One electron on the bare nuclei of C₃H₃FN₂ (SMILES Fc1ncc[nH]1)

The 9 nuclei of C₃H₃FN₂ are fixed by this idealized Z-matrix, in bohr and degrees:
F1
C2 F1 2.55
N3 C2 2.5 F1 124
C4 N3 2.6 C2 105 F1 180
C5 C4 2.6 N3 111 C2 0
N6 C5 2.6 C4 105 N3 0
H7 C4 2.05 N3 121 C2 180
H8 C5 2.05 C4 133 N3 180
H9 N6 1.9 C2 125 F1 0
One nonrelativistic electron in ℝ³ has H = −½Δ − Σ Zᵢ/rᵢ in atomic units. We enclose the deepest levels of this ion, C₃H₃FN₂⁴³⁺.

Bounds are rounded outwards (lower ones down, upper ones up). Percentages come from the printed numbers.

Near a nucleus Z, the other 8 attract by Φ + U₁ + U₂ + …, where the multipole Uₗ has the angular mean square (Mₗrˡ)²/(2l+1), so M₁ is the field. Its 1s level should be near e = −Z²/2 − Φ. Distances are shown rounded, but all sums use them unrounded.
F1: Φ = 6/2.55 + 7/4.46 + 6/6.52 + 6/6.64 + 7/4.54 + 1/8.37 + 1/8.49 + 1/5.14 ≈ 7.719, so e ≈ −48.219. The fields, 0.92 from C2, 0.35 from N3, 0.34 from N6, 0.14 from C4 and 4 more, combine to M₁ = 1.86; M₂ = 0.510 and M₃ = 0.162.
C2: Φ = 9/2.55 + 7/2.5 + 6/4.05 + 6/4.18 + 7/2.58 + 1/5.99 + 1/6.13 + 1/3.99 ≈ 12.537, so e ≈ −30.537. The fields, 1.4 from F1, 1.1 from N3, 1.0 from N6, 0.37 from C4 and 4 more, combine to M₁ = 0.570; M₂ = 0.855 and M₃ = 0.410.
N3: Φ = 9/4.46 + 6/2.5 + 6/2.6 + 6/4.29 + 7/4.21 + 1/4.06 + 1/6.30 + 1/6.01 ≈ 10.362, so e ≈ −34.862. The fields, 0.96 from C2, 0.89 from C4, 0.45 from F1, 0.40 from N6 and 4 more, combine to M₁ = 2.00; M₂ = 0.532 and M₃ = 0.240.
C4: Φ = 9/6.52 + 6/4.05 + 7/2.6 + 6/2.6 + 7/4.13 + 1/2.05 + 1/4.27 + 1/5.98 ≈ 10.449, so e ≈ −28.449. The fields, 1.0 from N3, 0.89 from C5, 0.41 from N6, 0.37 from C2 and 4 more, combine to M₁ = 1.83; M₂ = 0.550 and M₃ = 0.261.
C5: Φ = 9/6.64 + 6/4.18 + 7/4.29 + 6/2.6 + 7/2.6 + 1/4.19 + 1/2.05 + 1/4.05 ≈ 10.398, so e ≈ −28.398. The fields, 1.0 from N6, 0.89 from C4, 0.38 from N3, 0.34 from C2 and 4 more, combine to M₁ = 1.86; M₂ = 0.547 and M₃ = 0.255.
N6: Φ = 9/4.54 + 6/2.58 + 7/4.21 + 6/4.13 + 6/2.6 + 1/6.13 + 1/4.08 + 1/1.9 ≈ 10.664, so e ≈ −35.164. The fields, 0.90 from C2, 0.89 from C5, 0.44 from F1, 0.40 from N3 and 4 more, combine to M₁ = 1.65; M₂ = 0.566 and M₃ = 0.261.

Cutting space into disjoint balls and their exterior, with Neumann conditions, lowers every level. For a nucleus alone in a ball of radius d, the slopes of hydrogen's regular s and p solutions at Zd give floors, in units of Z²: F (d = 1.2) has its first two levels above −0.501×81 and −0.136×81; N (d = 0.8) has its first two levels above −0.503×49 and −0.181×49; C (d = 0.8) has its first two levels above −0.509×36 and −0.193×36; H (d = 0.6) has no level under −2.557. In C2's ball the others attract by at most Σ Z/(distance − 0.8) ≈ 9/1.75 + 7/1.7 + 6/3.25 + 6/3.38 + 7/1.78 + 1/5.19 + 1/5.33 + 1/3.19, which rounds up to 17.6. The exterior's potential is harmonic, so it is lowest on some ball's surface. For each ball, here are that attraction, the floors under its first two levels, and the floor under the potential on its surface.
ball | others | first | second | surface
F1 | 11.5 | −52.1 | −22.6 | −19.0
C2 | 17.6 | −36.0 | −24.6 | −25.1
N3 | 13.8 | −38.5 | −22.7 | −22.6
C4 | 14.1 | −32.5 | −21.1 | −21.6
C5 | 14.0 | −32.4 | −21.0 | −21.5
N6 | 14.4 | −39.1 | −23.3 | −23.2
H9 (the worst H) | 13.7 | −16.3 | – | −15.4
So at most 6 levels lie under ρ = −25.1, set by C2's surface, and the ground energy is at least −52.1, against −968 for the united atom.

With that count, Temple's lower bound lies about σ²/(−25.1 − e) under the energy of a trial function with variance σ². A plain 1s has σ² ≈ M₁²/Z² + 9M₂²/2Z⁴ + 45M₃²/Z⁶. The factor 1 + Σ Uₗ(1/(lZ²) + r/((l+1)Z)), over l ≤ L, cancels those multipoles and gains about 9M₁²/4Z⁴ + 15M₂²/2Z⁶ + 525M₃²/8Z⁸.
F1: σ² ≈ 1.86²/81 + 0.510²/1458 + 0.162²/11810 ≈ 0.043, and with every remainder bounded it is at most 0.043, costing 0.043/23.1 = 0.0019. Polarizing gains 0.0012 + 3.7×10⁻⁶ + 4.0×10⁻⁸, and leaves σ² ≤ 0.00025, 1.4×10⁻⁵, 1.1×10⁻⁵ for L = 1, 2, 3.
C2: σ² ≈ 0.570²/36 + 0.855²/288 + 0.410²/1037 ≈ 0.012, and with every remainder bounded it is at most 0.012, costing 0.012/5.44 = 0.0022. Polarizing gains 0.00056 + 0.00012 + 6.6×10⁻⁶, and leaves σ² ≤ 0.0029, 0.00021, 2.8×10⁻⁵ for L = 1, 2, 3.
N3: σ² ≈ 2.00²/49 + 0.532²/534 + 0.240²/2614 ≈ 0.082, and with every remainder bounded it is at most 0.083, costing 0.083/9.76 = 0.0085. Polarizing gains 0.0037 + 1.8×10⁻⁵ + 6.6×10⁻⁷, and leaves σ² ≤ 0.00078, 0.00014, 0.00011 for L = 1, 2, 3.
C4: σ² ≈ 1.83²/36 + 0.550²/288 + 0.261²/1037 ≈ 0.094, and with every remainder bounded it is at most 0.095, costing 0.095/3.35 = 0.028. Polarizing gains 0.0058 + 4.9×10⁻⁵ + 2.7×10⁻⁶, and leaves σ² ≤ 0.0019, 0.00038, 0.00030 for L = 1, 2, 3.
C5: σ² ≈ 1.86²/36 + 0.547²/288 + 0.255²/1037 ≈ 0.097, and with every remainder bounded it is at most 0.098, costing 0.098/3.30 = 0.030. Polarizing gains 0.0060 + 4.8×10⁻⁵ + 2.5×10⁻⁶, and leaves σ² ≤ 0.0019, 0.00040, 0.00032 for L = 1, 2, 3.
N6: σ² ≈ 1.65²/49 + 0.566²/534 + 0.261²/2614 ≈ 0.056, and with every remainder bounded it is at most 0.057, costing 0.057/10.1 = 0.0056. Polarizing gains 0.0026 + 2.0×10⁻⁵ + 7.8×10⁻⁷, and leaves σ² ≤ 0.00081, 8.6×10⁻⁵, 5.5×10⁻⁵ for L = 1, 2, 3.

Lehmann's method treats the 6 functions together: if (H−λ)(H−ρ) is negative on the span of m of them, m levels lie between λ and ρ. Terms between sites are bounded by Cauchy–Schwarz. This and Ritz's upper bounds take 0.9 s of interval arithmetic. The table has each level's enclosure without polarization, its widths before rounding as L grows, and the best enclosure.
level | near | L=0 | widths at L=1, 2, 3 | best | width/Φ
1 | F1 | [−48.2208, −48.2188] | 1×10⁻⁵, 5×10⁻⁷, 4×10⁻⁷ | [−48.2200803, −48.2200797] | 8×10⁻⁶%
2 | N6 | [−35.1696, −35.1639] | 8×10⁻⁵, 8×10⁻⁶, 5×10⁻⁶ | [−35.166543, −35.166537] | 6×10⁻⁵%
3 | N3 | [−34.8707, −34.8621] | 8×10⁻⁵, 1×10⁻⁵, 1×10⁻⁵ | [−34.865929, −34.865918] | 0.0001%
4 | C2 | [−30.5390, −30.5367] | 0.0005, 4×10⁻⁵, 6×10⁻⁶ | [−30.537433, −30.537426] | 6×10⁻⁵%
5 | C4 | [−28.477, −28.448] | 0.0006, 0.0001, 0.0001 | [−28.4546, −28.4543] | 0.003%
6 | C5 | [−28.428, −28.398] | 0.0006, 0.0001, 0.0001 | [−28.4044, −28.4042] | 0.002%

The N levels spread over at least 0.300, from N6 up to N3. The C levels spread over at least 2.13, from C2 up to C5. To more digits C5's e is in [−28.3982126, −28.3982125], so level 6 lies between 0.00598 and 0.00619 below it. The balls' −52.1 was 8.0% too low.